Ground-space overlaps and the gap of a 4-state chain with a matrix-product ground state

On an infinite chain with the states |0⟩, |1⟩, |2⟩, |3⟩, Ω has amplitudes ⋯A(s₁)A(s₂)⋯, where
A(0) = [[1,−1], [−1,2]]
A(1) = [[1,−1], [0,−2]]
A(2) = [[1,−1], [1,2]]
A(3) = [[1,2], [1,1]]
In H = Σhᵢ, each h projects 2 adjacent sites on the kernel of their density matrix in Ω. Bound the bulk gap Δ.

All bounds are rounded outwards (lower ones down, upper ones up). Percentages come from the printed bounds.

The entries of A(s₁)A(s₂) give the 2-site states that occur in Ω:
(1,1): 2|00⟩ + |01⟩ + 2|10⟩ + |11⟩ + 2|20⟩ + |21⟩ − |30⟩ + |31⟩ + 3|32⟩ + 3|33⟩
(1,2): −3|00⟩ + |01⟩ − 3|02⟩ + |03⟩ − 3|10⟩ + |11⟩ − 3|12⟩ + |13⟩ − 3|20⟩ + |21⟩ − 3|22⟩ + |23⟩ + 3|30⟩ − 5|31⟩ + 3|32⟩ + 4|33⟩
(2,1): −3|00⟩ − |01⟩ + |02⟩ + |03⟩ + 2|10⟩ − 2|12⟩ − 2|13⟩ − |20⟩ + |21⟩ + 3|22⟩ + 3|23⟩ + |31⟩ + 2|32⟩ + 2|33⟩
(2,2): 5|00⟩ − 3|01⟩ + 5|02⟩ − 4|10⟩ + 4|11⟩ − 4|12⟩ − 2|13⟩ + 3|20⟩ − 5|21⟩ + 3|22⟩ + 4|23⟩ + |30⟩ − 3|31⟩ + |32⟩ + 3|33⟩
They span 4 of 16 dimensions. Products of length 1 span all 2×2 matrices and 2 sites have exactly 4 zero-energy states. So on any longer stretch those differ only by their end indices, and Ω is the infinite chain's only one.

Lower bounds. Let εₘ be the least nonzero level of m consecutive terms with open ends. Terms more than 1 apart commute, so their products are ≥ 0, and ‖h‖ ≤ 1. Squaring the block and adding its translates, as Knabe did, then gives Δ ≥ (mεₘ − 1)/(m − 1). Gosset and Mozgunov's weights j(m + 1 − j) on the terms give (25/21)(ε₄ − 1/5) at m = 4. A semidefinite program also finds a γ for which H² − γH splits into positive m-term pieces and positive distant products, so Δ ≥ γ.
m | largest matrix | εₘ ≥ | Knabe | Gosset–Mozgunov | unknowns in the program | γ | seconds
2 | 64 | 0.5243 | 0.0486 | 0.0486 | 78 | 0.323 | 0.04
3 | 256 | 0.4095 | 0.114 | 0.152 | 1830 | 0.3357 | 4
4 | 1024 | 0.3698 | 0.159 | 0.202 | – | not run | 1

The transfer map E(X) = ΣA(s)XA(s)ᵀ is [[4,−1,−1,7], [1,3,2,0], [1,2,3,0], [3,1,1,13]] on X₁₁,X₁₂,X₂₁,X₂₂. From (x − 1)(x − 15)(x² − 7x + 13) = 0 its top eigenvalue is λ = 15, with left eigenvector L = [[4,1], [1,14]] and right R = [[10,1], [1,16]]. The next in modulus is 3.6056e^(±0.08πi), so the correlation length is 0.701.

Inner products of n-site ground states are entries of Eⁿ:
E²: [[35,−2,−2,119], [9,12,11,7], [9,11,12,7], [53,15,15,190]]
E³: [[493,74,74,1792], [80,56,55,154], [80,55,56,154], [812,212,212,2841]]
E⁴: [[7496,1669,1669,26747], [893,352,351,2562], [893,351,352,2562], [12195,3089,3089,42617]]
They fix δ = ‖G_XY G_YZ − G_XYZ‖, where G projects on the zero-energy states of adjacent stretches X, Y, Z. Following Fannes, Nachtergaele and Werner, cover the chain by blocks XY of m terms, s = |X| = |Z| sites apart. Each is at least εₘ(1 − G), and those projectors add up to an operator with gap at least 1 − 2δ. Averaging over the s placements gives Δ ≥ (s/m)εₘ(1 − 2δ):
2+1+2 sites: δ ≤ 0.481, Δ ≥ (2/2)·0.5243·0.038 ≥ 0.0199
2+2+2 sites: δ ≤ 0.168, Δ ≥ (2/3)·0.4095·0.664 ≥ 0.181
3+2+3 sites: δ ≤ 0.157, Δ ≥ (3/4)·0.3698·0.686 ≥ 0.190
Nachtergaele's martingale method instead sorts an excitation by the leftmost site Z at which it leaves the ground space. If YZ has n sites and m terms, X is infinite and δ√n < 1, then Δ ≥ εₘ(1 − δ√n)²/m:
∞+2+1 sites: δ ≤ 0.156, δ√3 ≤ 0.271, Δ ≥ 0.5243·0.729²/2 ≥ 0.139
∞+3+1 sites: δ ≤ 0.0473, δ√4 ≤ 0.095, Δ ≥ 0.4095·0.905²/3 ≥ 0.111
∞+4+1 sites: δ ≤ 0.0134, δ√5 ≤ 0.03, Δ ≥ 0.3698·0.97²/4 ≥ 0.0869

One site has density matrix [[998,−781,792,286], [−781,1052,−819,−632], [792,−819,1146,618], [286,−632,618,794]]/3990. A single mode Σₓe^(ikx)(Oₓ − ⟨O⟩)Ω is orthogonal to Ω, so Δ is at most its energy f/S, where f and S are the Fourier sums over all x of ⟨O₀†HOₓ⟩ and of the connected Cₓ = ⟨O₀†Oₓ⟩. Cₓ and S come from unrounded values. The 9 best distinct bounds from the |s⟩⟨t|, with k the best multiple of π/2 or π/3 for each O:
O | ⟨O⟩ | C₀, C₁, C₂ | f | k | S | Δ ≤
|0⟩⟨0| | 0.250 | 0.188, 0.0471, 0.0167 | 0.213 + 0.00836 cos k | 0 | 0.329 | 0.673
|0⟩⟨1| | −0.196 | 0.225, 0.000767, 0.00270 | 0.312 − 0.0353 cos k | 0 | 0.234 | 1.19
|0⟩⟨2| | 132/665 | 0.248, 0.0172, 0.000292 | 0.343 + 0.0121 cos k | 0 | 0.281 | 1.27
|2⟩⟨0| | 132/665 | 0.211, 0.0172, 0.000292 | 0.3004 − 0.01018 cos k | 0 | 0.2437 | 1.20
|2⟩⟨1| | −39/190 | 0.222, 0.0285, −0.000195 | 0.294 − 0.000343 cos k | 0 | 0.274 | 1.08
|2⟩⟨3| | 103/665 | 0.175, 0.0164, 0.00363 | 0.238 − 0.00645 cos k | 0 | 0.217 | 1.07
|3⟩⟨1| | −0.158 | 0.239, −0.00997, 0.00422 | 0.2884 − 0.07617 cos k | 0 | 0.2324 | 0.914
|3⟩⟨2| | 103/665 | 0.263, 0.0164, 0.00363 | 0.3176 − 0.01394 cos k | 0 | 0.3050 | 0.996
|3⟩⟨3| | 0.199 | 0.159, 0.0400, 0.0126 | 0.1756 + 0.01335 cos k | 0 | 0.2743 | 0.689
Optimizing a plane wave of one tensor that replaces the A's on 1, 2, 3, 4 sites (12, 48, 192, 768 parameters, 2 s) gives Δ ≤ 0.3379, 0.3374, 0.3374, 0.3374 at k = 0.

So 0.3357 ≤ Δ ≤ 0.3374, a width of 0.50% of the upper bound. Overlapping blocks reach 56% of the upper bound, and the martingale method 41%.